Choosing moments to bound the energy of an eight-site piece of the triangular lattice in the Hubbard model

The sites, with one orbital each, lie on a triangular grid:

   1   2   3
 4   5       6   7
           8

The nine nearest-neighbour bonds are 1–2–3, 4–5, 6–7, 1–4, 1–5, 2–5, 3–6 and 6–8. The Hamiltonian is H = −t Σ hᵢⱼ + Σ εᵢnᵢ + U Σ nᵢ↑nᵢ↓, where hᵢⱼ = Σσ (c†ᵢσ cⱼσ + h.c.) hops along a bond. Here t = 1 and U = 12, so energies are in units of t. The site energy εᵢ is 2 on site 6, and 0 elsewhere.

E₀ is the lowest energy of this finite lattice model with eight electrons. Which of nine families of constraints raise a lower bound on it most?

Bounds are rounded outwards (lower ones down, upper ones up), and in the table of candidates, shares between 1.5% and 2% are rounded down. Unless stated otherwise, gaps and percentages come from the printed numbers.

The one-electron levels are −2.650, −1.141, −0.484, 0, 0.525, 1, 1.712 and 3.038, so eight free electrons close a shell below a gap of 0.525, at a total of −8.55. With the interaction, the best determinant found, with Sᶻ = 1, gives E₀ ≤ 0.6659, and a Lanczos vector of spin 1 over 4900 determinants gives E₀ ≤ 0.2526. Their difference, 0.4133, serves as the correlation energy.

A ground state makes the matrix ⟨A†B⟩ positive semidefinite for A, B in any list of operators, and has ⟨A†(Σnᵢ − 8)⟩ = 0, so the least ⟨H⟩ under these conditions is a lower bound. The first list has 1, cᵢσ, nᵢ, nᵢ↑nᵢ↓, cᵢ↑cᵢ↓, the spins Sᵢ and their adjoints. Averaging over spin rotations and the four permutations of the sites that preserve H leaves 129 unknown moments, and the bound is −7.1296. No state has the optimal moments found. They make site 6 empty, single and double with probabilities p₀ = 0.000, p₁ = 1.000 and p₂ = 0.000, for which Cauchy–Schwarz limits √(⟨h₃₆⟩² + ⟨h₆₇⟩² + ⟨h₆₈⟩²) to √(8p₁)(√p₀ + √p₂) = 0.00, yet they have √(0.886² + 1.254² + 1.254²) = 1.98.

At site 1 the equations of motion are
  [c₁↑, H] = −c₂↑ − c₄↑ − c₅↑ + 12n₁↓c₁↑,
  [n₁↓c₁↑, H] = 12n₁↓c₁↑ − (n₁↓c₂↑ − S⁻₁c₂↓ + c†₂↓c₁↑c₁↓) − (n₁↓c₄↑ − S⁻₁c₄↓ + c†₄↓c₁↑c₁↓) − (n₁↓c₅↑ − S⁻₁c₅↓ + c†₅↓c₁↑c₁↓).
They suggest some of these nine candidates, each taken together with adjoints, spin-rotated images and i ↔ j:
- Hubbard operators: nᵢ↓cᵢ↑ on the 8 sites
- bond hops: c†ᵢσ cⱼσ′ on the 9 bonds
- spin-dressed electrons: Sᶻᵢcⱼ↑ + S⁻ᵢcⱼ↓ on the 9 bonds
- charge-dressed electrons: nᵢcⱼ↑ on the 9 bonds
- spin twists: Sᵢ×Sⱼ on the 9 bonds
- assisted hops: Σσ (nᵢ,−σ − ½)c†ᵢσ cⱼσ on the 9 bonds
- distant pair dressings: c†ₖ↓cᵢ↑cᵢ↓ on the 7 pairs i, k two bonds apart
- distant hops: c†ᵢσ cₖσ′ on the 7 pairs i, k two bonds apart
- three-site density matrices: ρ ⪰ 0 on the 10 connected triples

Each round tries every candidate left. The table gives the share of the remaining gap that it closes, and the best is kept. A row ends when its family is kept. We stop after six rounds. Figures for sets whose bounds aren't printed use unrounded values.

candidate | round 1 | round 2 | round 3 | round 4 | round 5 | round 6
Hubbard operators | 87% | 31% | 18% | 35% | 22%
bond hops | 89% | 47% | 35% | 38%
spin-dressed electrons | 0% | 30% | 57%
charge-dressed electrons | 82% | 10% | 0% | 7% | 2% | 8%
spin twists | 0% | 25% | 52% | 0.1% | 3% | 4%
assisted hops | 81% | 54%
distant pair dressings | 1.9% | 0% | 0% | 6% | 3% | 4%
distant hops | 1.7% | 1% | 2% | 4% | 6% | 5%
three-site density matrices | 92%

round | added | moments | largest block | seconds for the kept set | E₀ ≥ | gap/correlation energy
1 | three-site density matrices | 558 | 12 | 0.3 | −0.3202 | 139%
2 | assisted hops | 680 | 34 | 0.4 | −0.0106 | 64%
3 | spin-dressed electrons | 741 | 34 | 0.5 | 0.1391 | 27%
4 | bond hops | 887 | 45 | 0.6 | 0.1819 | 17%
5 | Hubbard operators | 932 | 45 | 0.6 | 0.1973 | 13%
6 | charge-dressed electrons | 1087 | 45 | 0.8 | 0.2015 | 12%

The spin-dressed electrons work together with the three-site density matrices: they raise the bound by under 0.001 in round 1, but by 0.173 in round 2. Once the three-site density matrices are in, the gain from bond hops falls from 6.549 to 0.272. Leaving one family out of the final set multiplies its gap by 3.7 (three-site density matrices), 1.20 (assisted hops), 3.2 (spin-dressed electrons), 1.18 (bond hops), 1.35 (Hubbard operators) and 1.08 (charge-dressed electrons).

Here are some uncertified moments of the optima found, beside the symmetry-averaged trial state's.

moment | round 1 | round 2 | round 6 | trial state
⟨n₁⟩ | 0.999 | 1.005 | 1.004 | 1.005
⟨n₂⟩ | 0.996 | 0.995 | 0.997 | 0.996
⟨n₃⟩ | 1.005 | 1.006 | 1.005 | 1.004
⟨n₄⟩ | 1.001 | 0.995 | 0.995 | 0.995
⟨n₆⟩ | 0.989 | 0.980 | 0.983 | 0.984
⟨n₇⟩ | 1.005 | 1.007 | 1.006 | 1.006
⟨n₁↑n₁↓⟩ | 0.026 | 0.023 | 0.020 | 0.020
⟨n₂↑n₂↓⟩ | 0.027 | 0.027 | 0.023 | 0.021
⟨n₃↑n₃↓⟩ | 0.030 | 0.024 | 0.021 | 0.018
⟨n₄↑n₄↓⟩ | 0.026 | 0.018 | 0.016 | 0.015
⟨n₆↑n₆↓⟩ | 0.023 | 0.022 | 0.019 | 0.018
⟨n₇↑n₇↓⟩ | 0.015 | 0.015 | 0.012 | 0.013
⟨h₁₂⟩ | 0.566 | 0.485 | 0.389 | 0.398
⟨h₁₄⟩ | 0.545 | 0.483 | 0.439 | 0.448
⟨h₁₅⟩ | 0.117 | 0.023 | 0.067 | 0.010
⟨h₂₃⟩ | 0.614 | 0.511 | 0.469 | 0.390
⟨h₃₆⟩ | 0.555 | 0.512 | 0.429 | 0.382
⟨h₆₇⟩ | 0.525 | 0.494 | 0.435 | 0.445
⟨S₁·S₂⟩ | −0.433 | −0.448 | −0.347 | −0.392
⟨S₁·S₄⟩ | −0.432 | −0.447 | −0.430 | −0.471
⟨S₁·S₅⟩ | 0.168 | 0.212 | 0.154 | 0.233
⟨S₂·S₃⟩ | −0.483 | −0.476 | −0.448 | −0.342
⟨S₃·S₆⟩ | −0.443 | −0.458 | −0.374 | −0.317
⟨S₆·S₇⟩ | −0.471 | −0.467 | −0.399 | −0.416

With the multipliers checked in interval arithmetic, the families kept give 0.2015 ≤ E₀ ≤ 0.2526. For other values of U, here is the bracket with the first list and Hubbard operators, and the share of it that one more family closes.

U | −8 | −2 | 1 | 2 | 4 | 8 | 16
E₀ ≤ | −34.495 | −13.975 | −6.270 | −4.546 | −2.418 | −0.535 | 0.673
E₀ ≥ | −34.976 | −14.146 | −6.464 | −5.287 | −3.633 | −1.720 | −0.120
bond hops | 12% | 12% | 30% | 32% | 29% | 28% | 24%
spin-dressed electrons | 21% | 37% | 76% | 72% | 67% | 72% | 77%
charge-dressed electrons | 45% | 41% | 34% | 22% | 20% | 20% | 17%
spin twists | 0% | 0% | 0% | 0% | 0% | 0% | 0%
assisted hops | 20% | <0.1% | 5% | 13% | 17% | 24% | 30%
distant pair dressings | 8% | 27% | 11% | 5% | 2% | 0.5% | 0.1%
distant hops | 0% | 0% | 0% | 0% | 0% | 0% | 0%
three-site density matrices | 59% | 38% | 44% | 51% | 51% | 56% | 61%